A particle in a wavy disc with the harmonics 1 and 2

A hard wall follows (1.5ρ cos t, ρ sin t), with ρ = 1 + 0.2 cos t − 0.1 cos 2t. Bound the lowest eigenvalue λ of the continuum −∇² inside.

Bounds, including those on the sums u and v, are rounded outwards (lower ones down, upper ones up). Percentages come from the printed bounds.

The area is 1.5375π, so Faber–Krahn gives λ ≥ 3.761. In polar coordinates, these two sums solve −∇²ψ = k²ψ exactly, for k = 1.94 and 1.98:

u = J₀(1.94r) + 0.43 J₁(1.94r) cos θ + 0.34 J₂(1.94r) cos 2θ + 0.19 J₃(1.94r) cos 3θ − 0.1 J₄(1.94r) cos 4θ
v = J₀(1.98r) + 0.48 J₁(1.98r) cos θ + 0.32 J₂(1.98r) cos 2θ + 0.22 J₃(1.98r) cos 3θ − 0.11 J₄(1.98r) cos 4θ

Along the part of the wall that symmetry doesn't repeat, with each term rounded to four decimals and left out if that gives zero:

t | r, θ | u on the wall | v on the wall
0° | 1.650, 0.0° | −0.3204 + 0.1122 + 0.1644 + 0.0652 − 0.0160 = 0.0054 | −0.3368 + 0.1124 + 0.1537 + 0.0778 − 0.0186 = −0.0115
15° | 1.629, 10.1° | −0.3093 + 0.1174 + 0.1547 + 0.0551 − 0.0117 = 0.0062 | −0.3265 + 0.1188 + 0.1448 + 0.0659 − 0.0137 = −0.0107
30° | 1.563, 21.1° | −0.2711 + 0.1311 + 0.1227 + 0.0270 − 0.0014 = 0.0083 | −0.2907 + 0.1356 + 0.1154 + 0.0324 − 0.0016 = −0.0089
45° | 1.455, 33.7° | −0.1943 + 0.1439 + 0.0627 − 0.0101 + 0.0077 = 0.0099 | −0.2171 + 0.1526 + 0.0594 − 0.0121 + 0.0090 = −0.0082
60° | 1.317, 49.1° | −0.0758 + 0.1359 − 0.0220 − 0.0363 + 0.0076 = 0.0094 | −0.1009 + 0.1472 − 0.0210 − 0.0439 + 0.0090 = −0.0096
75° | 1.185, 68.1° | 0.0561 + 0.0866 − 0.1015 − 0.0311 − 0.0002 = 0.0099 | 0.0307 + 0.0951 − 0.0975 − 0.0378 − 0.0003 = −0.0098
90° | 1.100, 90.0° | 0.1473 − 0.1298 − 0.0043 = 0.0132 | 0.1226 − 0.1250 − 0.0051 = −0.0075
105° | 1.077, 111.9° | 0.1723 − 0.0913 − 0.0914 + 0.0249 − 0.0002 = 0.0143 | 0.1479 − 0.1011 − 0.0881 + 0.0302 − 0.0002 = −0.0113
120° | 1.088, 130.9° | 0.1601 − 0.1596 − 0.0183 + 0.0235 + 0.0040 = 0.0097 | 0.1355 − 0.1766 − 0.0176 + 0.0286 + 0.0047 = −0.0254
135° | 1.094, 146.3° | 0.1534 − 0.2024 + 0.0496 + 0.0054 + 0.0030 = 0.0090 | 0.1287 − 0.2238 + 0.0478 + 0.0066 + 0.0035 = −0.0372
150° | 1.081, 158.9° | 0.1680 − 0.2282 + 0.0944 − 0.0124 − 0.0004 = 0.0214 | 0.1435 − 0.2525 + 0.0910 − 0.0151 − 0.0005 = −0.0336
165° | 1.060, 169.9° | 0.1914 − 0.2423 + 0.1165 − 0.0226 − 0.0029 = 0.0401 | 0.1673 − 0.2686 + 0.1124 − 0.0275 − 0.0034 = −0.0198
180° | 1.050, 180.0° | 0.2026 − 0.2468 + 0.1228 − 0.0256 − 0.0036 = 0.0494 | 0.1786 − 0.2738 + 0.1184 − 0.0312 − 0.0043 = −0.0123

A fine grid with a bound on the second derivative proves u ≥ 0.0053 and v ≤ −0.0073 on the whole wall. As v(0) = 1, a nodal domain of v lies inside, so λ ≤ 1.98² = 3.9204. If u were negative somewhere inside, that nodal domain would have the level 1.94², and so by Faber–Krahn an area of at least 1.536π. For r ≤ 0.1, |Jₘ(x)| ≤ (x/2)ᵐ/m! gives u ≥ J₀(0.194) − 0.044 > 0. The remaining area 1.5275π is too small. So u is positive, and by Barta λ ≥ 1.94² = 3.7636. Linear programs for the coefficients, which must leave a margin for the gaps in the grid, give:

highest order | lower | upper | gap/upper | time
0 | 2.12 | 5.25 | 60% | 0.3 s
1 | 3.01 | 4.78 | 37% | 0.3 s
2 | 3.65 | 4.10 | 11% | 0.5 s
4 | 3.810 | 3.871 | 1.6% | 0.6 s
7 | 3.831 | 3.847 | 0.42% | 0.9 s
11 | 3.8373 | 3.8410 | 0.096% | 0.9 s
17 | 3.8383 | 3.8400 | 0.044% | 1.7 s

The best lower bound, 3.8383, beats Faber–Krahn by 2.1%.